The order of the low levels of two electrons on four charges 5/4 (line with spacings R, 2R/3 and R, R = 1.5 bohr)

Two electrons move in the continuum around fixed point charges: X(1), X(2), X(3) and X(4) lie on a line in that order, with spacings R, 2R/3 and R, where R = 1.5. In atomic units Ĥ = h₁ + h₂ + 1/r₁₂, with h = −∇²/2 − (5/4)/r_X(1) − (5/4)/r_X(2) − (5/4)/r_X(3) − (5/4)/r_X(4). Energies omit the Coulomb energy among the centres, (25/16)/1 + 2·(25/16)/1.5 + 2·(25/16)/2.5 + (25/16)/4 ≈ 5.286. The point group is D∞h, of whose rotations about the z axis only multiples of 45° are used to sort the states. Levels are numbered 1¹Σg⁺, 2¹Σg⁺, … in each sector. How much of their order can be proved?

Bounds are rounded outwards (lower ones down, upper ones up). Gaps come from the printed numbers.

The states of h below −0.626 are counted by the eigenvalues above 1 of its Birman–Schwinger kernel. Expanding that in 1540 Sturmians, with a bound on the rest, shows that eigenvalue number 28 is at most 0.976, so there are only 27: 5×σg + 4×σu + 3×πu + 2×πg + 2×δg + δu + φu. Gaussian orbitals |i⟩ approximate those, and 2×πu + 2×σu + 2×σg + πg + δg more allow for correlation. Bounds on their residuals prove h ≥ Σ eᵢ|i⟩⟨i| − 0.626(1 − P), where P projects on all 39. These are the main ones used below, with their radius about the centre of charge, their mean inverse distance from each kind of centre (which shows where they sit) and their e:

orbital | √⟨r²⟩ | ⟨1/r_X(1)⟩ | ⟨1/r_X(2)⟩ | e
1σg | 1.06 | 0.54 | 1.34 | −3.404
1σu | 1.79 | 0.77 | 0.78 | −2.572
2σg | 2.19 | 0.85 | 0.64 | −2.092
1πu | 1.92 | 0.43 | 0.64 | −1.750
2σu | 2.5 | 0.60 | 0.74 | −1.416
3σg | 2.6 | 0.39 | 0.50 | −1.365
1πg | 2.7 | 0.44 | 0.45 | −1.270
1δg | 3.0 | 0.32 | 0.39 | −1.056

Without repulsion a configuration has its bare energy, the sum of its e. A state with an electron outside P is only known to lie above −3.404 − 0.626 = −4.030, a ceiling on every bound from these orbitals. Bazley's projection restores part of the repulsion: by Cauchy–Schwarz, 1/r₁₂ is at least the operator that is (Q r₁₂ Q)⁻¹ on a set Q of configurations and 0 elsewhere, so that replacement lowers every level. Here Q holds all 1521 products, and the true Ĥ in the same space gives upper bounds (51 s). Each gap is relative to the level's distance below the one-electron ion at −3.404.

level | leading configuration (uncertified) | its bare energy | lower | upper | gap
1¹Σg⁺ | (1σg)² 93% | −3.404 − 3.404 = −6.808 | −5.970 | −5.929 | 1.6%
1³Σu⁺ | 1σg 1σu 98% | −3.404 − 2.572 = −5.976 | −5.480 | −5.473 | 0.34%
1¹Σu⁺ | 1σg 1σu 93% | −3.404 − 2.572 = −5.976 | −5.288 | −5.262 | 1.4%
1³Σg⁺ | 1σg 2σg 98% | −3.404 − 2.092 = −5.496 | −5.030 | −5.019 | 0.68%
2¹Σg⁺ | 1σg 2σg 81% | −3.404 − 2.092 = −5.496 | −4.943 | −4.903 | 2.7%
1³Πu | 1σg 1πu 96% | −3.404 − 1.750 = −5.154 | −4.651 | −4.642 | 0.73%
1¹Πu | 1σg 1πu 91% | −3.404 − 1.750 = −5.154 | −4.578 | −4.559 | 1.6%
3¹Σg⁺ | (1σu)² 78% | −2.572 − 2.572 = −5.144 | −4.559 | −4.525 | 3.0%
2³Σg⁺ | 1σg 3σg 95% | −3.404 − 1.365 = −4.769 | −4.370 | −4.363 | 0.73%
2³Σu⁺ | 1σg 2σu 89% | −3.404 − 1.416 = −4.820 | −4.366 | −4.351 | 1.6%
4¹Σg⁺ | 1σg 3σg 87% | −3.404 − 1.365 = −4.769 | −4.344 | −4.328 | 1.7%
3³Σu⁺ | 1σu 2σg 94% | −2.572 − 2.092 = −4.664 | −4.290 | −4.281 | 1.0%
2¹Σu⁺ | 1σg 2σu 69% | −3.404 − 1.416 = −4.820 | −4.289 | −4.251 | 4.5%
1³Πg | 1σg 1πg 95% | −3.404 − 1.270 = −4.674 | −4.281 | −4.272 | 1.0%
1¹Πg | 1σg 1πg 92% | −3.404 − 1.270 = −4.674 | −4.281 | −4.271 | 1.2%
1³Δg | 1σg 1δg 92% | −3.404 − 1.056 = −4.460 | −4.113 | −4.105 | 1.1%
1¹Δg | 1σg 1δg 92% | −3.404 − 1.056 = −4.460 | −4.111 | −4.102 | 1.3%

The same calculation puts every other level at −4.096 or above, so exactly 6·1 + 3·2 + 5·3 + 3·6 = 45 states lie lower, counting each level's spin and spatial degeneracy. The proved order is 1¹Σg⁺ < 1³Σu⁺ < 1¹Σu⁺ < 1³Σg⁺ < 2¹Σg⁺ < 1³Πu < {1¹Πu, 3¹Σg⁺} < {2³Σg⁺, 2³Σu⁺} < 4¹Σg⁺ < {3³Σu⁺, 2¹Σu⁺, 1³Πg, 1¹Πg} < {1³Δg, 1¹Δg}, with overlapping enclosures in braces. Repulsion puts 4¹Σg⁺ below 2¹Σu⁺, although 1σg 3σg starts 0.051 above 1σg 2σu.

Separate Temple–Lehmann bounds with correlated Gaussians narrow 1¹Σg⁺ to [−5.93450760, −5.93450123], 1³Σu⁺ to [−5.4743780, −5.4743677], 1¹Σu⁺ to [−5.2656558, −5.2656408], 2¹Σg⁺ to [−4.91018, −4.90991], 3¹Σg⁺ to [−4.53282, −4.53225] and 4¹Σg⁺ to [−4.33346, −4.33253]. That sharpens the order to 1¹Σg⁺ < 1³Σu⁺ < 1¹Σu⁺ < 1³Σg⁺ < 2¹Σg⁺ < 1³Πu < 1¹Πu < 3¹Σg⁺ < {2³Σg⁺, 2³Σu⁺} < 4¹Σg⁺ < {3³Σu⁺, 2¹Σu⁺, 1³Πg, 1¹Πg} < {1³Δg, 1¹Δg}.

Where one configuration makes up at least half of both a triplet and a singlet of the same symmetry, the best of these enclosures test Hund's rule. The means are those of the pure configuration in each spin:

configuration | levels | ⟨r₁₂⟩ | ⟨1/r₁₂⟩ | singlet − triplet | lower level
1σg 1σu | 1³Σu⁺, 1¹Σu⁺ | 2.20, 1.63 | 0.528, 0.819 | [0.2087119, 0.2087372] | triplet
1σg 2σg | 1³Σg⁺, 2¹Σg⁺ | 2.31, 2.19 | 0.493, 0.655 | [0.10882, 0.12009] | triplet
1σg 1πu | 1³Πu, 1¹Πu | 2.15, 1.90 | 0.543, 0.681 | [0.064, 0.092] | triplet
1σg 3σg | 2³Σg⁺, 4¹Σg⁺ | 2.67, 2.64 | 0.431, 0.485 | [0.02954, 0.03747] | triplet
1σg 2σu | 2³Σu⁺, 2¹Σu⁺ | 2.48, 2.40 | 0.506, 0.678 | [0.062, 0.115] | triplet
1σg 1πg | 1³Πg, 1¹Πg | 2.70, 2.68 | 0.430, 0.456 | [−0.009, 0.010] | undecided
1σg 1δg | 1³Δg, 1¹Δg | 3.01, 3.00 | 0.385, 0.395 | [−0.006, 0.011] | undecided